Glauber dynamics of the Ising ferromagnet in a field on the tetragonal lattice

Every site of the tetragonal lattice (each site has 4 in-plane bonds and 2 interlayer bonds) has a spin + or −. A configuration's weight has a factor 4/3 per in-plane bond with equal spins, 2 per interlayer bond with equal spins and 5 per +. At rate 1 each site is redrawn given the rest. Bound the generator's least nonzero decay rate Δ, for all large periodic systems whose sides are multiples of 6 cells.

All bounds and ranges are rounded outwards (lower limits down, upper ones up). The percentage width comes from the printed bounds.

Dobrushin's bound. A one-site difference between two coupled copies heals at rate 1. It spreads to a neighbour no faster than its influence, the total variation by which it changes that neighbour's law. So Δ ≥ 1 − Σ influence. Throughout, outside neighbours are treated as independent, even if shared or adjacent, which only adds cases. A site's law, as one neighbour (the partner) changes, with one row for each value of its odds:
other neighbours | odds +:− without the partner | P(+) if the partner is +, − | influence (decimals rounded up)
in-plane bond (largest only):
in-plane +++, interlayer −− | 80:27 | 320/401, 20/29 | 0.1084
in-plane ++−, interlayer +− | 20:3 | 80/89, 5/6 | 35/534
in-plane ++−, interlayer −− | 5:3 | 20/29, 5/9 | 35/261
in-plane +−−, interlayer +− | 15:4 | 5/6, 45/61 | 35/366
in-plane +−−, interlayer −− | 15:16 | 5/9, 45/109 | 140/981
in-plane −−−, interlayer ++ | 135:16 | 45/49, 405/469 | 180/3283
in-plane −−−, interlayer +− | 135:64 | 45/61, 405/661 | 0.1250
in-plane −−−, interlayer −− | 135:256 | 45/109, 405/1429 | 0.1295
interlayer bond (largest only):
in-plane ++++, interlayer − | 640:81 | 1280/1361, 320/401 | 0.1425
in-plane +++−, interlayer − | 40:9 | 80/89, 20/29 | 540/2581
in-plane ++−−, interlayer + | 10:1 | 20/21, 5/6 | 5/42
in-plane ++−−, interlayer − | 5:2 | 5/6, 5/9 | 5/18
in-plane +−−−, interlayer + | 45:8 | 45/49, 45/61 | 540/2989
in-plane +−−−, interlayer − | 45:32 | 45/61, 45/109 | 2160/6649
in-plane −−−−, interlayer + | 405:128 | 405/469, 405/661 | 0.2509
in-plane −−−−, interlayer − | 405:512 | 405/661, 405/1429 | 0.3293
With the largest influences rounded up, 1 − (4·140/981 + 2·0.3293) is about −0.23, so it fails.

Pairs. Minus the generator is a sum H of projectors hₓ = 1 − (conditional average over site x), which commute unless adjacent, so H² ≥ H + Σ{h,h′} over bonds. Also {h,h′} ≥ −c(h + h′), with c the two sites' maximal correlation given the rest. The largest distinct values:
bond | their odds without each other | joint weights | c²
in-plane | 15:16, 15:16 | [[225,180], [180,256]] | 25200²/(405·436·405·436) = 19600/962361
interlayer | 405:512, 405:512 | [[164025,103680], [103680,262144]] | 0.1084
So the largest c on each bond equals the largest influence, and this gains nothing on Dobrushin.

The coefficient of h may depend on the other sites, which h leaves alone. An exact check shows {h,h′} + ah + a′h′ ≥ 0 with these a, listed by the site's odds without its partner, for partner +, −:
interlayer bond: 2560:81 → 0.182, −0.036; 640:81 → 0.268, 0.002; 160:9 → 0.243, −0.037; 405:128 → 0.363, 0.08; 405:512 → 0.648, 0.341; 40:9 → 0.4, 0.003; 45:8 → 0.345, 0.002; 45:32 → 0.521, 0.141; 10:1 → 0.329, −0.035; 5:2 → 0.54, 0.02
in-plane bond: 1280:27 → 0.092, −0.029; 320:27 → 0.124, −0.027; 80:27 → 0.182, −0.007; 135:16 → 0.064, 0.001; 135:64 → 0.205, 0; 135:256 → 0.447, 0.012; 80:3 → 0.091, −0.025; 20:3 → 0.131, −0.018; 5:3 → 0.244, −0.001; 15:1 → 0.061, −0.008; 15:4 → 0.13, 0.001; 15:16 → 0.346, 0
Over its bonds, a site's a add up, for example, to −0.035 + 0.54 − 2·0.018 + 2·0.13 = 0.729 amid in-plane ++−−, interlayer +−; 2·0.002 + 4·0.182 = 0.732 amid in-plane ++++, interlayer −−; 2·0.003 − 0.007 + 3·0.244 = 0.731 amid in-plane +++−, interlayer −−; 2·0.02 − 2·0.001 + 2·0.346 = 0.73 amid in-plane ++−−, interlayer −−; 2·0.345 + 0.064 − 3·0.008 = 0.73 amid in-plane +−−−, interlayer ++; 0.002 + 0.521 + 0.205 + 3·0.001 = 0.731 amid in-plane +−−−, interlayer +−; 2·0.141 + 0.447 + 3·0 = 0.729 amid in-plane +−−−, interlayer −−; 0.08 + 0.648 + 4·0 = 0.728 amid in-plane −−−−, interlayer +−. The largest possible sum is 0.732, so Δ ≥ 0.268.

Clusters. A semidefinite program shares the products in H² among the bonds and the connected sets of k sites, so that each set's Σb{h,h′} + Σah is ≥ 0 for every boundary. Then Δ ≥ 1 − Σa, summed over the sets that contain a site.
k | shapes | boundary cases | Δ ≥ (each a constant) | Δ ≥ (each a depends on the neighbours) | unknowns in the latter | seconds
2 | 2 | 133 | fails (≈ −0.23) | 0.272 | 44 | 0.07
3 | 3 | 2070 | fails (≈ −0.16) | 0.460 | 213 | 5
Without the positive products of non-neighbours, k = 3 gives 0.315.

Upper bound. Δ ≤ ⟨H²⟩/⟨H⟩ for any test function. Take Σεₓuₓ, with u = 1, −1 on +, − and ε of one sign. With dₓ = hₓuₓ, the ratio is 1 + 2Σ_bonds Re(ε*ε′)⟨dd′⟩/Σ_sites |ε|²⟨d²⟩. Each average lies between its extremes over all boundary conditions of a surrounding patch:
patch | ⟨d²⟩ | ⟨dd′⟩ in-plane | ⟨dd′⟩ interlayer | Δ ≤
12 sites (0.04 s) | 0.07 to 0.392 | −0.0333 to −0.0009 | −0.0643 to −0.0033 | 0.974
14 sites (0.07 s) | 0.07 to 0.325 | −0.0238 to −0.0009 | −0.0535 to −0.0033 | 0.969
20 sites (3 s) | 0.07 to 0.164 | −0.00927 to −0.00093 | −0.0264 to −0.0033 | 0.938
Per cell, the last is 1 + (−4·0.00093 − 2·0.0033)/(0.164). So 0.460 ≤ Δ ≤ 0.938, a width of 51% of the upper bound.